The fourth gap of the optical lattice 6 cos 2x

An atom on the infinite line has H = −d²/dx² + V with V = 6 cos 2x, of period π, in recoil units. Bound the gap between bands 4 and 5.

Bounds are rounded outwards (lower ones down, upper ones up). Percentages, and bounds on the gap for this V, come from the printed numbers.

V is even, so by Floquet theory gap n lies between the levels aₙ and bₙ that grow out of cos nx and sin nx. Here they are a₄ and b₄, of period π. Adding the amplitudes gives V ≥ v = −6.

a₄ is the third level among 1, cos 2x, cos 4x, …, where
V × 1 = 6 cos 2x
V cos 2x = 3 + 3 cos 4x
V cos 4x = 3 cos 2x + 3 cos 6x
V cos 6x = 3 cos 4x + 3 cos 8x
Twice the mean of f(H − E)g, for f and g up to cos 6x, is the matrix

  [−2E, 6, 0, 0]
  [6, 4 − E, 3, 0]
  [0, 3, 16 − E, 3]
  [0, 0, 3, 36 − E]

At E = 16.3428 its pivots in Gaussian elimination (exact in sign) are −32.7, −11.2, 0.458 and −0.00152. As three are negative, min–max gives a₄ < 16.3428. On the omitted waves H − E ≥ q² + v − E, where q ≥ 8 is the wave number. So the Schur complement is at least the matrix minus Σ uuᵀ/(q² + v − E), with u each wave's column of couplings. For the lower bound take E = 16.3381:

omitted | u | denominator
cos 8x | (0, 0, 0, 3) | 64 − 6 − 16.3381 = 41.6619

The entries that change are
(4, 4): 19.6619 − 9/41.6619 ≈ 19.44588

The pivots become −32.7, −11.2, 0.463 and 0.00196. As only two are negative, a₄ ≥ 16.3381.

b₄ is the second level among sin 2x, sin 4x, sin 6x, …, where
V sin 2x = 3 sin 4x
V sin 4x = 3 sin 2x + 3 sin 6x
V sin 6x = 3 sin 4x + 3 sin 8x
V sin 8x = 3 sin 6x + 3 sin 10x
Up to sin 8x the matrix is

  [4 − E, 3, 0, 0]
  [3, 16 − E, 3, 0]
  [0, 3, 36 − E, 3]
  [0, 0, 3, 64 − E]

At E = 16.2728 its pivots are −12.3, 0.461, 0.184 and −1.06. As two are negative, b₄ < 16.2728. For the lower bound take E = 16.2727:

omitted | u | denominator
sin 10x | (0, 0, 0, 3) | 100 − 6 − 16.2727 = 77.7273

The entries that change are
(4, 4): 47.7273 − 9/77.7273 ≈ 47.61151

The pivots become −12.3, 0.461, 0.189 and 0.00564. As only one is negative, b₄ ≥ 16.2727.

So 0.0653 ≤ a₄ − b₄ ≤ 0.0701. With other numbers of waves in each sector:

waves | b₄ | a₄ | uncertainty/gap | time
3 | [16.2721, 16.2768] | [16.16, 16.77] | 931% | 2 ms
4 | [16.2727004, 16.2727105] | [16.3381, 16.3428] | 7.1% | 2 ms
5 | [16.27270119, 16.27270121] | [16.3387200, 16.3387300] | 0.015% | 2 ms
6 | [16.27270119, 16.27270120] | [16.33872074, 16.33872076] | 4.5×10⁻⁵% | 2 ms

The gap therefore lies in [0.06601954, 0.06601957]. Against a₄ ≈ 16.338721, the upper bound from four waves, 16.342768, is 0.004047 too high and the lower one, 16.338142, is 0.000579 too low. Aronszajn's projection of V − v on the same waves leaves it 0.000265 too low.

Perturbatively, a₄ − b₄ is about twice the amplitude for scattering from wave number −4 to 4. Keeping only forward steps:
−4 → −2 → 0 → 2 → 4: 3×3×3×3/(12×16×12) ≈ 0.03516
Twice that is about 0.0703, which is 1.06 times the true value.

Changing one amplitude:

amplitude of cos 2x | a₄ − b₄
1.5 | [0.000273, 0.000274]
3 | [0.00432, 0.00433]
6 | [0.0660, 0.0661]
12 | [0.844, 0.845]